Bounding an observable with 2-RDM conditions: 8 electrons in 6 orbitals of trans-diazene with its H1–N2–N3–H4 dihedral at 115°

trans-diazene (H₂N₂, SMILES [H]/N=N/[H], with its heavy atoms numbered from the left), turned about its N2–N3 bond so that the dihedral H1–N2–N3–H4 is 115° (from 180°). Bond lengths in Å: N2–N3 1.23; N3–H4 1.04. We keep 8 electrons in 6 localized RHF/6-31G orbitals, and freeze the other 8. Filled in the mean field: 1 = σ(N3–H4), 2 = sp(N2), 3 = sp(N3), 4 = π(N2–N3). Empty: 5 = π*(N2–N3), 6 = σ*(N3–H4).

H = Σ h_pq E_pq + ½ Σ (pq|rs)(E_pq E_rs − δ_qr E_ps), where E_pq = a_p†a_q + b_p†b_q, and a and b annihilate up and down electrons. Our bounds are for this finite model, defined by these rounded integrals, with h_pq = h_qp, (pq|rs) = (qp|rs) = (rs|pq) and all others zero. Repulsion integrals under 10 were replaced by their mean field. All energies are in millihartree.
h11 = −4076, h22 = −3448, h33 = −3853, h44 = −3674, h55 = −3550, h66 = −2954, h12 = −36, h13 = −159, h14 = −77, h15 = 11, h16 = −550, h23 = 90, h24 = 18, h26 = −17, h34 = 18, h35 = 19, h36 = 4, h45 = 243, h46 = −59, h56 = −19
(11|11) = 759, (11|22) = 303, (11|33) = 520, (11|44) = 438, (11|55) = 464, (11|66) = 669, (22|22) = 790, (22|33) = 289, (22|44) = 465, (22|55) = 505, (22|66) = 285, (33|33) = 790, (33|44) = 465, (33|55) = 505, (33|66) = 486, (44|44) = 511, (44|55) = 538, (44|66) = 401, (55|55) = 587, (55|66) = 424, (66|66) = 656
(13|13) = 28, (14|14) = 28, (15|15) = 31, (16|16) = 172, (24|24) = 33, (25|25) = 45, (34|34) = 33, (35|35) = 45, (36|36) = 30, (45|45) = 179, (46|46) = 14, (56|56) = 17
(11|12) = −16, (11|13) = 16, (11|14) = 16, (11|15) = −11, (11|16) = 64, (11|26) = 11, (11|35) = −10, (11|36) = 36, (11|45) = −135, (11|46) = −15, (11|56) = −10, (22|13) = −14, (22|16) = 32, (22|26) = −24, (22|36) = −11, (22|45) = 159, (22|46) = 12, (33|13) = 30, (33|16) = 140, (33|26) = 10, (33|36) = −15, (33|45) = −159, (33|46) = 16, (33|56) = −26, (44|16) = 87, (44|36) = −11, (44|46) = 14, (55|16) = 108, (55|46) = 16, (66|12) = −15, (66|14) = 22, (66|15) = −15, (66|26) = 15, (66|36) = 31, (66|45) = −114, (66|46) = −14, (66|56) = −12
(13|16) = 17, (13|36) = 21, (13|45) = −18, (14|15) = −28, (14|16) = −19, (14|34) = 15, (14|35) = −19, (14|46) = 10, (14|56) = −16, (15|16) = 10, (15|34) = −17, (15|35) = 21, (15|46) = −14, (15|56) = 19, (16|36) = −13, (16|45) = −54, (16|46) = 13, (24|25) = 38, (26|45) = −10, (34|35) = −38, (35|56) = 10, (45|56) = 13, (46|56) = −13

We want two-sided bounds on A = E51, the one-electron density matrix element between σ(N3–H4) and π*(N2–N3), in the lowest singlet. Which conditions matter for it? The variational 2-RDM (two-electron reduced density matrix) lower bound, or bootstrap, is a semidefinite program. Its unknowns are the one- and two-body moments (expectation values), and it minimizes ⟨H⟩ under conditions that the true state meets. The moments that it finds, the minimizer, need not be those of any state. They can be taken real, and averaged over spin rotations. We start with the sum rules ⟨N⟩ = 8, ⟨E_pq N⟩ = 8⟨E_pq⟩ and ⟨S²⟩ = 0, and with ⟨O†O⟩ ≥ 0 for every O that removes two electrons (the P condition), adds two (Q) or moves one (G). To bound A, we minimize ⟨A⟩ or ⟨−A⟩ instead, with the ceiling ⟨H⟩ ≤ −17648.39, which is just above the energy of the trial state. At each step we try further conditions, going on to larger ones, up to a limit, if none gains much. We shortlist them by their results, and from that list keep the cheapest that narrows the range at least half as much as the best. Tables also give the gain in the energy bound.

For orbital 1, say, α1 = a1†a1, β1 = b1†b1, α1′ = 1 − α1, n1 = E11, m1 = 2 − n1, S1 is its spin, and s1 and d1 project on single and double occupation. A configuration lists the number of electrons in each orbital. We compare with a trial state, here the lowest singlet eigenvector, at −17648.395. Its main configurations, with their weights rounded down, are 222200 91.8%, 222020 5.5%, 022202 0.88%, 122111 0.37%, 202220 0.17%, 220220 0.15%. Numbers are computed in floating point unless they are called proved. Proved bounds are rounded outwards. Unproved energies and gains can be off by 1 in their last digit, as we round them so that they add up. Working uses the printed numbers, an expectation value given without working uses the unrounded moments, and a 0 may be a small number rounded.

The trial state has ⟨A⟩ = −0.0225. Adding λA to H, made Hermitian, would change its energy by λ⟨A⟩ − ½χλ² to second order, with χ = 1.76 per hartree. So actual states with a small extra energy g can shift ⟨A⟩ by about √(2χg). P, Q and G bound the energy by −17651.701, which is g = 3.311 below the ceiling, and that suggests a range of ±0.1080. Diagonalizing H + λA for all λ shows that actual singlet states within that g shift it by −0.1068 and +0.1084 at most.

Step 1. The range is −0.1299 to 0.0839, a width of 0.2138. We always look at the end that is further from the trial state's value. Here that is the lower end, the minimizer of ⟨A⟩. We show a few of the moments, rounded, in units of 10⁻⁴. We mostly pick ones that differ a lot from the trial state's, or that A or a test below depends on.
moment | meaning | trial state | minimizer
d6 | σ*(N3–H4) doubly occupied | 112 | 133
S1·S5 | spin correlation of σ(N3–H4) and π*(N2–N3) | 4 | −70
S3·S5 | spin correlation of sp(N3) and π*(N2–N3) | −6 | −62
E31 | an electron from σ(N3–H4) to sp(N3) | 88 | 181
E51 | an electron from σ(N3–H4) to π*(N2–N3) | −225 | −1299
E14E54 | electrons from π(N2–N3) to σ(N3–H4) and from π(N2–N3) to π*(N2–N3) | −67 | −345
E41E65 | electrons from σ(N3–H4) to π(N2–N3) and from π*(N2–N3) to σ*(N3–H4) | 422 | 531
Against the trial state, the minimizer changes the terms of H that move no electrons by +13.42. Among the others, it saves most on moving an electron from σ(N3–H4) to sp(N3) (−3.70), then an electron from π(N2–N3) to π*(N2–N3) (−2.66), then a pair from σ(N3–H4) to σ*(N3–H4) (−1.77).

In the first two steps we search separately for broken equations ⟨[H, E_pq]⟩ = 0, and may reserve a numbered test for one of them, even if other kinds of test promise more. To find the other numbered tests, we scan thousands of simple inequalities at the minimizer, and pick a few that it breaks, favouring short ones with a large estimated gain.

(1) An eigenstate's energy doesn't change to first order when σ(N3–H4) is rotated into π*(N2–N3), so ⟨[H, E51]⟩ = 0. We write out the commutator's largest terms, with the moments as plain numbers, and add the others last.
⟨[H, E51]⟩ = ⟨654 E51 + 219 E53 + 163 E51E54 + 151 E14E54 + 163 E51E45 + 32 E61E54 − 146 n5E65 + …⟩ = 654(−0.1299) + 219(0.1026) + 163(0.0621) + 151(−0.0345) + 163(−0.0211) + 32(0.0945) − 146(0.0193) + 3.91 ≈ −56.9, which is impossible.

Erdahl's T2 condition is ⟨O†O + OO†⟩ ≥ 0 for any sum O of products of a creator followed by two annihilators. The three-body terms cancel.
(2) This tests the amplitude for moving two electrons from σ(N3–H4) and π*(N2–N3) to π(N2–N3) and σ*(N3–H4) with the T2 operators u = b6†a1a6, v = b5†a4a6 and w = b6†a1a5, writing (u,v) for ⟨u†v + vu†⟩.
(u,u) = ⟨α1α6β6′ + α1′α6′β6⟩ = ⟨½ n6 − d6 + ⅔ S1·S6⟩ = ½(327) − 133 + ⅔(−13) ≈ 21.8
(v,v) = ⟨α4β5′α6 + α4′β5α6′⟩ = ⟨½ n6 + ¼ m4n5 − ¼ m4n6 − ¼ n5n6 + ⅓ S4·S5 + ⅓ S4·S6 + ⅓ S5·S6⟩ = ½(327) + ¼(2438) − ¼(174) − ¼(226) + ⅓(−7) + ⅓(9) + ⅓(−43) ≈ 659
(w,w) = ⟨α1α5β6′ + α1′α5′β6⟩ = ⟨½ n5 − ¼ m1n5 + ¼ m1n6 − ¼ n5n6 + ⅓ S1·S5 + ⅓ S1·S6 + ⅓ S5·S6⟩ = ½(1561) − ¼(320) + ¼(520) − ¼(226) + ⅓(−70) + ⅓(−13) + ⅓(−43) = 732
(u,v) = ⟨−a4†b6†b5a1⟩ = ⟨−⅓ E41E65 − ⅙ E61E45⟩ = −⅓(531) − ⅙(−340) ≈ −120
(u,w) = ⟨a6†a5 − a6†a5α1′ − a6†a5β6⟩ = ⟨½ E65 − ½ E65n6 − ⅙ E65m1 − ⅙ E61E15⟩ = ½(264) − ½(27) − ⅙(119) − ⅙(92) ≈ 83
(v,w) = 0
For O = 17u + 3v − 2w, (O,O) = 289(21.8) + 9(659) + 4(732) + 102(−120) − 68(83) − 12(0) ≈ −2725, which is impossible. The trial state gives 2837.

T2′ extends T2 by letting each of its two squares add its own single annihilators, on any of the same orbitals, to O. Braces limit O to some orbitals. Three sets in braces give the orbitals for each of O's three factors. Doublet or quartet limits O to that spin. We can ask that a few orbitals have a positive reduced density matrix, with only the electron numbers and spins that the other orbitals can complete. Its higher moments are new unknowns, shared with any other condition on those orbitals. The Brillouin conditions are ⟨[H, E_pq]⟩ = 0, which holds in any eigenstate.
A condition's cost is its number of Lagrange multipliers: one for an equation or inequality, and r(r + 1)/2 for each spin block with r rows, which makes 2034 for P, Q and G.
To search for good orbitals for a type of condition, we estimate the gains of many choices for the end that we look at, solve with up to three of the most promising, and list the best for that end. Other candidates may just take the orbitals of a numbered test. In all we solve with 16 conditions, and list 8.
condition | cost | energy gain | least ⟨A⟩ | greatest ⟨A⟩ | width
(2) alone | 1 | 0.073 | −0.1279 | 0.0838 | 0.2117
(1) alone | 1 | 0.000 | −0.0780 | 0.0333 | 0.1113
(2) with any coefficients | 6 | 0.085 | −0.1279 | 0.0835 | 0.2114
density matrix of {5,6} | 15 | 0.013 | −0.1297 | 0.0833 | 0.2130
Brillouin conditions | 15 | 0.000 | −0.0468 | 0.0008 | 0.0476
quartet T2 on {1,4}†{1,5,6}{4,5,6} | 78 | 0.410 | −0.1239 | 0.0761 | 0.2000
T2′ on {5,6} | 81 | 0.013 | −0.1297 | 0.0833 | 0.2130
doublet T2 on {4,5,6}†{6}{1,4,6} | 120 | 0.069 | −0.1285 | 0.0832 | 0.2117
The Brillouin conditions close 0% of the energy gap, but 78% of the range. We keep (1) alone.

Step 2. We look at the upper end, the minimizer of ⟨−A⟩.
moment | meaning | trial state | minimizer
d6 | σ*(N3–H4) doubly occupied | 112 | 131
S3·S5 | spin correlation of sp(N3) and π*(N2–N3) | −6 | −60
E51 | an electron from σ(N3–H4) to π*(N2–N3) | −225 | 333
E53 | an electron from sp(N3) to π*(N2–N3) | 339 | −1027
E61² | a pair from σ(N3–H4) to σ*(N3–H4) | −1935 | −2057

(3) An eigenstate's energy doesn't change to first order when sp(N3) is rotated into π*(N2–N3), so ⟨[H, E53]⟩ = 0.
⟨[H, E53]⟩ = ⟨380 E53 + 219 E51 − 90 E52 + 146 E34E54 − 2 + 197 E53E45 + 195 E53m3 + …⟩ = 380(−0.1027) + 219(0.0333) − 90(−0.0621) + 146(−0.0254) − 2 + 197(0.0053) + 195(0.0038) + (−0.27) ≈ −30.34, which is impossible.

(4) An odd number of electrons in π*(N2–N3) leaves a net spin. With Y = n5 − 1 and T = S5 + 2 S6, Y + 2Tz is odd, so its square is at least 1, and averaging over rotations gives 3Y² + 4T² ≥ 3.
⟨Y²⟩ = ⟨1 − n5 + 2 d5⟩ = 10000 − 1369 + 2(595) = 9821
⟨T²⟩ = ⟨¾ s5 + 3 s6 + 4 S5·S6⟩ = ¾(180) + 3(48) + 4(−43) = 107
⟨3Y² + 4T² − 3⟩ = 3(9821) + 4(107) − 30000 = −109, which is impossible. The trial state gives 111.

A triangle inequality says that the probabilities of an occupation pattern on three spin orbitals and of its opposite have a nonnegative sum.
We solve with 13 conditions, and list 8.
condition | cost | energy gain | least ⟨A⟩ | greatest ⟨A⟩ | width
(3) alone | 1 | 0.000 | −0.0644 | 0.0191 | 0.0835
(4) alone | 1 | 0.005 | −0.0780 | 0.0329 | 0.1109
Brillouin conditions | 15 | 0.000 | −0.0468 | 0.0008 | 0.0476
(4) for every choice of orbitals | 30 | 0.005 | −0.0780 | 0.0329 | 0.1109
T2 on {6}†{1,5}{1,6} | 34 | 0.044 | −0.0780 | 0.0326 | 0.1106
density matrix of {1,5,6} | 91 | 0.310 | −0.0752 | 0.0297 | 0.1049
quartet T2 on {1,3,4}†{1,4,6}{4,5,6} | 171 | 0.632 | −0.0740 | 0.0282 | 0.1022
all triangle inequalities | 440 | 0.005 | −0.0780 | 0.0329 | 0.1109
We keep the Brillouin conditions.

Step 3. We look at the lower end, the minimizer of ⟨A⟩.
moment | meaning | trial state | minimizer
d6 | σ*(N3–H4) doubly occupied | 112 | 136
m4 | holes in π(N2–N3) | 1222 | 1492
n5 | electrons in π*(N2–N3) | 1343 | 1730
E51 | an electron from σ(N3–H4) to π*(N2–N3) | −225 | −468
E54² | a pair from π(N2–N3) to π*(N2–N3) | −4568 | −4945

(5) This tests the amplitude for moving two electrons from σ(N3–H4) and π*(N2–N3) to π(N2–N3) and σ*(N3–H4) with the T2 operators u = b6†a5a6, v = b6†a1a6 and w = b5†a4a6.
(u,u) = ⟨α5α6β6′ + α5′α6′β6⟩ = ⟨½ n6 − d6 + ⅔ S5·S6⟩ = ½(337) − 136 + ⅔(−47) ≈ 1.2
(v,v) = ⟨α1α6β6′ + α1′α6′β6⟩ = ⟨½ n6 − d6 + ⅔ S1·S6⟩ = ½(337) − 136 + ⅔(−11) ≈ 25.2
(w,w) = ⟨α4β5′α6 + α4′β5α6′⟩ = ⟨½ n6 + ¼ m4n5 − ¼ m4n6 − ¼ n5n6 + ⅓ S4·S5 + ⅓ S4·S6 + ⅓ S5·S6⟩ = ½(337) + ¼(2934) − ¼(204) − ¼(273) + ⅓(−6) + ⅓(7) + ⅓(−47) ≈ 767
(u,v) = ⟨a5†a1α6 − a5†a1β6⟩ = ⟨−⅙ E51n6 − ⅓ E61E56⟩ = −⅙(12) − ⅓(−17) ≈ 3.7
(u,w) = ⟨−a5†b5†b6a4⟩ = ⟨−½ E54E56⟩ = −½(−70) = 35
(v,w) = ⟨−a4†b6†b5a1⟩ = ⟨−⅓ E41E65 − ⅙ E61E45⟩ = −⅓(579) − ⅙(−347) ≈ −135
For O = 5u − 4v − w, (O,O) = 25(1.2) + 16(25.2) + 767 − 40(3.7) − 10(35) + 8(−135) ≈ −378, which is impossible. The trial state gives 418.

T1 is like T2, but for products of three annihilators. The stability condition is ⟨[O†, [H, O]]⟩ ≥ 0 for every combination O of the E_pq, which keeps N and S and so can't lower the energy.
We solve with 21 conditions, and list 10. From a long list like this one we also drop some at random, but never the best of all for that end.
condition | cost | energy gain | least ⟨A⟩ | greatest ⟨A⟩ | width
(5) alone | 1 | 0.012 | −0.0465 | 0.0008 | 0.0473
(5) with any coefficients | 6 | 0.020 | −0.0464 | 0.0007 | 0.0471
density matrix of {1,4,6} | 91 | 0.188 | −0.0453 | −0.0006 | 0.0447
T2′ on {1,6}†{1,4}{5,6} | 336 | 0.218 | −0.0459 | 0.0007 | 0.0466
doublet T1 on {1,6}{1,3,5}{4,5,6} | 351 | 0.606 | −0.0447 | −0.0010 | 0.0437
density matrix of {1,4,5,6} | 507 | 2.243 | −0.0359 | −0.0101 | 0.0258
stability condition | 666 | 0.000 | −0.0468 | 0.0008 | 0.0476
T1 on {1,3,5}{4,5,6}{1,3,4,6} | 721 | 0.684 | −0.0441 | −0.0021 | 0.0420
T2 on {4,5,6}†{1,6}{1,3,5,6} | 786 | 0.716 | −0.0434 | −0.0006 | 0.0428
T1 on {1,3,4,5,6} | 875 | 0.967 | −0.0432 | −0.0034 | 0.0398
We keep the density matrix of {1,4,5,6}.

Step 4. We look at the lower end, the minimizer of ⟨A⟩.
moment | meaning | trial state | minimizer
m4 | holes in π(N2–N3) | 1222 | 1371
n5 | electrons in π*(N2–N3) | 1343 | 1573
E31 | an electron from σ(N3–H4) to sp(N3) | 88 | 130
E51 | an electron from σ(N3–H4) to π*(N2–N3) | −225 | −359
E54² | a pair from π(N2–N3) to π*(N2–N3) | −4568 | −4760

We solve with 27 conditions, and list 10.
condition | cost | energy gain | least ⟨A⟩ | greatest ⟨A⟩ | width
T1 on {1,3,5,6} | 220 | 0.058 | −0.0358 | −0.0105 | 0.0253
T2 on {1,3}†{1,3}{2,4,5} | 378 | 0.044 | −0.0357 | −0.0103 | 0.0254
all triangle inequalities | 440 | 0.000 | −0.0359 | −0.0101 | 0.0258
T2′ on {1,3,6} | 606 | 0.129 | −0.0353 | −0.0107 | 0.0246
T1 on {1,3,4,5,6} | 875 | 0.135 | −0.0354 | −0.0110 | 0.0244
T2 on {1,3}†{1,4,5}{1,2,3,6} | 1334 | 0.134 | −0.0353 | −0.0109 | 0.0244
all of T1 | 2695 | 0.358 | −0.0336 | −0.0124 | 0.0212
T2′ on {1,3,4,5,6}†{1,3}{1,3,5,6} | 2810 | 0.259 | −0.0345 | −0.0116 | 0.0229
T2′ on {1,3,4,6} | 2928 | 0.243 | −0.0345 | −0.0113 | 0.0232
T2 on {1,3,4,5,6}†{1,3,4,5}{1,3,5,6} | 7945 | 0.436 | −0.0330 | −0.0130 | 0.0200
We keep all of T1.

Step 5. We look at the lower end, the minimizer of ⟨A⟩.
moment | meaning | trial state | minimizer
m4 | holes in π(N2–N3) | 1222 | 1342
n5 | electrons in π*(N2–N3) | 1343 | 1524
E31 | an electron from σ(N3–H4) to sp(N3) | 88 | 114
E51 | an electron from σ(N3–H4) to π*(N2–N3) | −225 | −336
E54² | a pair from π(N2–N3) to π*(N2–N3) | −4568 | −4728

We solve with 18 conditions, and list 10.
condition | cost | energy gain | least ⟨A⟩ | greatest ⟨A⟩ | width
quartet T2 on {1,3,4} | 45 | 0.006 | −0.0335 | −0.0124 | 0.0211
all triangle inequalities | 440 | 0.000 | −0.0336 | −0.0124 | 0.0212
density matrix of {1,3,4,5} | 507 | 0.339 | −0.0303 | −0.0148 | 0.0155
stability condition | 666 | 0.000 | −0.0336 | −0.0124 | 0.0212
T1 on {1,2,3,4,5} | 875 | 0.000 | −0.0336 | −0.0124 | 0.0212
T2 on {1,2,3}†{1,4,5}{2,3,5} | 1626 | 0.052 | −0.0332 | −0.0126 | 0.0206
quartet T2 | 4095 | 0.447 | −0.0290 | −0.0163 | 0.0127
T2′ on {1,2,3}†{1,4,5}{1,2,3,5,6} | 4761 | 0.107 | −0.0326 | −0.0130 | 0.0196
T2′ on {1,3,4,5,6} | 10455 | 0.385 | −0.0298 | −0.0156 | 0.0142
T2′ on {1,2,3,4,5,6}†{1,5,6}{1,3,4,5,6} | 11076 | 0.508 | −0.0281 | −0.0170 | 0.0111
We keep the density matrix of {1,3,4,5}.

For comparison, we add whole conditions to P, Q and G in place of ours.
condition | cost | energy gap | width | width with the Brillouin conditions too
all of T1 | 2695 | 1.785 | 0.1582 | 0.0341
all of T2′ | 30201 | 0.037 | 0.0243 | 0.0050

For the conditions that we kept, the Lagrange multipliers write A and −A as constants plus terms with nonnegative expectation values (sum-of-squares certificates, too long to print). Rounding them and the trial state, checking in exact arithmetic and rounding the result outwards proves −0.0303 ≤ ⟨A⟩ ≤ −0.0147.